Free energy of the six-state clock antiferromagnet on the sodalite net

The infinite sodalite net has sites A to F in each cell (x,y,z). The bonds are A–B, A–C, A–D(1,0,0), A–E(0,0,−1), B–C(0,1,0), B–D, B–F(0,0,−1), C–E, C–F(1,0,0), D–E(0,1,0), D–F, E–F and their translates, where a bare letter means cell 0. Each site has an angle θ of 0 to 5 times 60°, and cᵢⱼ = 2cos(θᵢ − θⱼ). The Boltzmann weight has a factor (5/6)^cᵢⱼ for each bond. Z sums these weights on a box of N sites with free boundaries. Bound p = lim (ln Z)/N, which is −βf per site.

Bounds are rounded outwards (lower ones down, upper ones up), and the gaps between them come from the printed numbers.

The best product state found is uniform. Its mean log weight is zero, so its entropy gives p ≥ 1.7917 (Gibbs–Bogoliubov).

Order the sites by z, then y, then x, then letter, and write the weight as a product of one factor W per site, which depends on that site and on a few earlier ones, its shield. Summing over the last site turns its W into a number R(shield), and so on backwards, so each site multiplies Z by between min R and max R. Moving a positive factor from some sites in one W to their translates in another leaves p unchanged, and can make R more even. Each site is numbered 0, and its shield 1, 2, … is the first k of its list, but always includes those before the semicolon, with which it interacts.
A: E(0,0,−1); B(0,−1,0), F(0,0,−1), F(1,0,−1), A(−1,0,0)
B: A, F(0,0,−1); A(−1,0,0), E(0,1,−1), C(−1,0,0)
C: A, B(0,−1,0); D(0,−1,0), D(1,−1,0), C(−1,0,0)
D: B, A(−1,0,0); C(−1,0,0), C, D(0,−1,0)
E: C, D(0,−1,0); D, C(−1,0,0), F(0,−1,0)
F: E, D, C(−1,0,0); E(−1,0,0), F(−1,0,0)
Shield states are listed up to rotations and reflections of all the spins together.

With nothing moved, only the sites that interact with site 0 matter.
A: W = (5/6)^c₀₁, and R = 25/36 + 2×5/6 + 2×6/5 + 36/25 = 5581/900 always.
B: W = (5/6)^(c₀₁ + c₀₂), so R(00) = 0.4823 + 2×0.6944 + 2×1.4400 + 2.0736 ≈ 6.825, R(01) = 2×0.5787 + 2 + 2×1.7280 ≈ 6.613, R(02) = 2×0.8333 + 0.6944 + 2×1.2000 + 1.4400 = 6.201, R(03) = 6 = 6.000.
C: W = (5/6)^(c₀₁ + c₀₂), so R(00) = 0.4823 + 2×0.6944 + 2×1.4400 + 2.0736 ≈ 6.825, R(01) = 2×0.5787 + 2 + 2×1.7280 ≈ 6.613, R(02) = 2×0.8333 + 0.6944 + 2×1.2000 + 1.4400 = 6.201, R(03) = 6 = 6.000.
D: W = (5/6)^(c₀₁ + c₀₂), so R(00) = 0.4823 + 2×0.6944 + 2×1.4400 + 2.0736 ≈ 6.825, R(01) = 2×0.5787 + 2 + 2×1.7280 ≈ 6.613, R(02) = 2×0.8333 + 0.6944 + 2×1.2000 + 1.4400 = 6.201, R(03) = 6 = 6.000.
E: W = (5/6)^(c₀₁ + c₀₂), so R(00) = 0.4823 + 2×0.6944 + 2×1.4400 + 2.0736 ≈ 6.825, R(01) = 2×0.5787 + 2 + 2×1.7280 ≈ 6.613, R(02) = 2×0.8333 + 0.6944 + 2×1.2000 + 1.4400 = 6.201, R(03) = 6 = 6.000.
F: W = (5/6)^(c₀₁ + c₀₂ + c₀₃), so R(000) = 0.3349 + 2×0.5787 + 2×1.7280 + 2.9860 ≈ 7.934, R(001) = R(010) = R(011) = 0.402 + 0.482 + 1.200 + 2.488 + 2.074 + 0.833 = 7.479, R(002) = R(020) = R(022) = 2×0.5787 + 2 + 2×1.7280 ≈ 6.613, R(012) = R(015) = R(021) = 2×0.6944 + 0.4823 + 2×1.4400 + 2.0736 ≈ 6.825, R(024) = 6 = 6.000, and otherwise R = 6.201.
Hence, rounding outwards, 5581/900 × 6.000 × 6.000 × 6.000 × 6.000 × 6.000 ≤ e^(6p) ≤ 5581/900 × 6.825 × 6.825 × 6.825 × 6.825 × 7.935, and 1.797 ≤ p ≤ 1.930.

At k = 2, move factors from 1,2 of C to 0,2 of A.
A: W = (5/6)^c₀₁ · (25/24)^c₀₂, so R(00) = 0.754 + 2×0.868 + 2×1.152 + 1.327 = 6.121, R(01) = 0.7234 + 0.9042 + 1.2500 + 1.3824 + 1.1059 + 0.8000 ≈ 6.166, R(02) = 0.667 + 0.868 + 1.302 + 1.500 + 1.152 + 0.768 = 6.257, R(03) = 0.640 + 2×0.800 + 2×1.250 + 1.563 = 6.303.
B: W = (5/6)^(c₀₁ + c₀₂), so R(00) = 0.4823 + 2×0.6944 + 2×1.4400 + 2.0736 ≈ 6.825, R(01) = 2×0.5787 + 2 + 2×1.7280 ≈ 6.613, R(02) = 2×0.8333 + 0.6944 + 2×1.2000 + 1.4400 = 6.201, R(03) = 6 = 6.000.
C: W = (5/6)^(c₀₁ + c₀₂) · (24/25)^c₁₂, so R(00) = 0.4444 + 2×0.6400 + 2×1.3271 + 1.9110 ≈ 6.290, R(01) = 2×0.5556 + 2×0.9600 + 2×1.6589 = 6.349, R(02) = 2×0.868 + 0.723 + 2×1.250 + 1.500 = 6.459, R(03) = 6×1.085 = 6.510.
D: W = (5/6)^(c₀₁ + c₀₂), so R(00) = 0.4823 + 2×0.6944 + 2×1.4400 + 2.0736 ≈ 6.825, R(01) = 2×0.5787 + 2 + 2×1.7280 ≈ 6.613, R(02) = 2×0.8333 + 0.6944 + 2×1.2000 + 1.4400 = 6.201, R(03) = 6 = 6.000.
E: W = (5/6)^(c₀₁ + c₀₂), so R(00) = 0.4823 + 2×0.6944 + 2×1.4400 + 2.0736 ≈ 6.825, R(01) = 2×0.5787 + 2 + 2×1.7280 ≈ 6.613, R(02) = 2×0.8333 + 0.6944 + 2×1.2000 + 1.4400 = 6.201, R(03) = 6 = 6.000.
F: W = (5/6)^(c₀₁ + c₀₂ + c₀₃), so R(000) = 0.3349 + 2×0.5787 + 2×1.7280 + 2.9860 ≈ 7.934, R(001) = R(010) = R(011) = 0.402 + 0.482 + 1.200 + 2.488 + 2.074 + 0.833 = 7.479, R(002) = R(020) = R(022) = 2×0.5787 + 2 + 2×1.7280 ≈ 6.613, R(012) = R(015) = R(021) = 2×0.6944 + 0.4823 + 2×1.4400 + 2.0736 ≈ 6.825, R(024) = 6 = 6.000, and otherwise R = 6.201.
Hence, rounding outwards, 6.120 × 6.000 × 6.289 × 6.000 × 6.000 × 6.000 ≤ e^(6p) ≤ 6.303 × 6.825 × 6.511 × 6.825 × 6.825 × 7.935, and 1.802 ≤ p ≤ 1.925.

Next, arbitrary moved factors are optimized for each side separately, the lower one by a local search. The upper bound is then the Markov entropy decomposition, which replaces the entropy per site by that of a site given its shield. Gaps are relative to Δ = p − 1.7918, the gain over uniformly random states, which is 0.0672 at the midpoint of the best bounds.
k | shield states | p ≥ | p ≤ | gap/Δ | time
1 | 37 | 1.797 | 1.930 | 198% | 0.1 s
2 | 40 | 1.806 | 1.922 | 173% | 0.1 s
3 | 120 | 1.839 | 1.880 | 61% | 0.1 s
4 | 672 | 1.848 | 1.870 | 33% | 0.3 s
5 | 3,936 | 1.8543 | 1.8637 | 14% | 2 s

The Bethe approximation, 1.8577, is not excluded by the bounds. At k = 3, the upper bound is 1.930 with nothing moved, no better with one-site factors and 1.880 with pairs, as with all factors.

The local distribution that attains the k = 5 upper bound has, uncertified, ⟨cᵢⱼ⟩ = −0.418, against 0 in the product state. With the weight (5/6)^(cᵢⱼ) changed to w^(cᵢⱼ), the bounds on p are these.
w | product state ≥ | k = 3 ≥ | k = 3 ≤
3/5 | 2.307 | 2.091 | 2.533
3/4 | 1.811 | 1.902 | 2.023
4/5 | 1.791 | 1.861 | 1.927
5/6 | 1.791 | 1.839 | 1.880
7/8 | 1.791 | 1.818 | 1.838
10/11 | 1.791 | 1.8058 | 1.8145
11/10 | 1.791 | 1.8058 | 1.8145